Freezing one spin at a time: a lower bound for an open sawtooth chain of 4 triangles in the Hubbard model

The nine sites have one orbital each, and the 12 bonds are 1–2–3–4–5, 1–6, 2–6, 2–7, 3–7, 3–8, 4–8, 4–9 and 5–9. The Hamiltonian is H = −t Σ hᵢⱼ + U Σ nᵢ↑nᵢ↓, where hᵢⱼ = Σσ (c†ᵢσ cⱼσ + h.c.) hops along a bond. Here t = 1 and U = 8, so energies are in units of t.

We bound E₀, the lowest energy of this finite lattice model with eight electrons, from below using only 9×9 matrices.

Bounds are rounded outwards (lower ones down, upper ones up), unless marked “about”. Gaps and percentages come from the printed numbers.

The one-electron levels are −2.9474, −2.1701, −1.1593, −0.3111, 1 (twice), 1.2859, 1.4812 and 1.8208, so eight free electrons close a shell below a gap of 1.3111. Minimizing the one-body part and the interaction separately gives about −13.18. From above, the best determinant found, which breaks spin symmetry with |n↑ − n↓| up to 0.92, gives −4.133 and a Lanczos vector of spin 0 over 15,876 determinants gives E₀ ≤ −6.032, a correlation energy of 1.899.

Every multiplet has a state with four electrons of each spin. Write H = H↑ + H↓, where H↑ has the up spins' one-body terms and half of the interaction. The down electrons don't move in H↑ (a Falicov–Kimball model), so its minimum is found by freezing them on four sites, raising those by 4, and filling the lowest four levels. H↓ has the same minimum. There are 126 patterns, in 35 symmetry classes, and all were bounded in interval arithmetic in <0.01 s. These are the lowest eight and the highest two. A bond is cut if just one of its ends holds a frozen electron.

frozen on | equivalent patterns | bonds cut | moving electrons there | energy ≥
{1, 4, 5, 7} | 8 | 8 | 0.32 | −3.2515
{1, 5, 7, 8} | 4 | 8 | 0.27 | −3.2199
{1, 2, 3, 5} | 8 | 8 | 0.36 | −3.2068
{1, 2, 4, 5} | 4 | 8 | 0.36 | −3.1994
{1, 3, 5, 7} | 8 | 8 | 0.33 | −3.0598
{1, 3, 5, 6} | 4 | 8 | 0.33 | −3.0589
{1, 5, 6, 8} | 4 | 6 | 0.31 | −3.0177
{1, 2, 3, 4} | 4 | 8 | 0.41 | −2.9657
{1, 2, 6, 7} | 2 | 2 | 0.24 | −2.2141
{2, 3, 7, 8} | 2 | 4 | not unique | −2.0925

With {1, 4, 5, 7} frozen, the filled levels are −2.184, −1.089, −0.424 and 0.446, and the next is 1.588. No pattern cuts more than its eight bonds. Before rounding, the filled levels add up to the table's first energy, so E₀ ≥ 2×(−3.2515) = −6.5030. That closes 93% of the distance from −13.18 to the upper bound and leaves 25% of the correlation energy.

Nothing yet makes the frozen and the moving electrons share one density, as the two spins do at Sᶻ = 0 in any multiplet. Adding Σ wᵢ(nᵢ↑ − nᵢ↓) to H↑ and subtracting it from H↓ leaves H unchanged, and keeps the halves mirror images. A moving electron now pays wᵢ and a frozen one −wᵢ. The table gives mean densities per spin and site for the pattern above, each rounded on its own, and tuned values of w, with w₁ = 0.

equivalent sites | frozen | moving | trial state | w
1, 5, 6, 9 | 1/2 | 0.45 | 0.47 | 0
2, 4 | 1/2 | 0.36 | 0.42 | 0.17
3 | 0 | 0.60 | 0.40 | 0.24
7, 8 | 1/2 | 0.44 | 0.45 | 0.19

lowest patterns now | bonds cut | filled levels' sum ≥ | Σw over the pattern | energy ≥
{1, 5, 7, 8} | 8 | −2.8093 | 0.38 | −3.1893
{1, 2, 3, 5} | 8 | −2.7792 | 0.41 | −3.1892
{1, 4, 5, 7} | 8 | −2.8231 | 0.36 | −3.1831
{2, 4, 7, 8} | 8 | −2.4465 | 0.72 | −3.1665
{1, 2, 3, 4} | 8 | −2.5631 | 0.58 | −3.1431
{1, 4, 7, 8} | 8 | −2.5920 | 0.55 | −3.1420

So E₀ ≥ 2×(−3.1893) = −6.3786, and the gap shrinks by 26%, to 18% of the correlation energy. For other U and electron numbers N the same steps give:

U | N | a lowest pattern at w = 0 | bonds cut | E₀ ≥ | with tuned w | E₀ ≤ (determinant)
−4 | 8 | {1, 5, 7, 8} | 8 | −23.202 | −22.798 | −21.053
0.5 | 8 | {1, 2, 4, 5} | 8 | −12.398 | −12.313 | −12.270
2 | 8 | {1, 2, 4, 5} | 8 | −10.440 | −10.197 | −9.569
4 | 8 | {1, 2, 3, 5} | 8 | −8.551 | −8.331 | −6.472
16 | 8 | {1, 5, 7, 8} | 8 | −5.179 | −4.917 | −2.910
8 | 2 | {1} | 2 | −5.761 | −5.448 | −5.146
8 | 4 | {1, 6} | 2 | −9.336 | −8.661 | −7.135
8 | 6 | {1, 7, 8} | 6 | −9.475 | −8.963 | −6.350
8 | 10 | {1, 2, 3, 4, 6} | 6 | 1.282 | 1.773 | 4.269
8 | 12 | {1, 2, 3, 4, 7, 8} | 4 | 15.580 | 16.249 | 17.724
8 | 14 | {1, 2, 3, 4, 5, 6, 7} | 4 | 33.589 | 34.212 | 34.413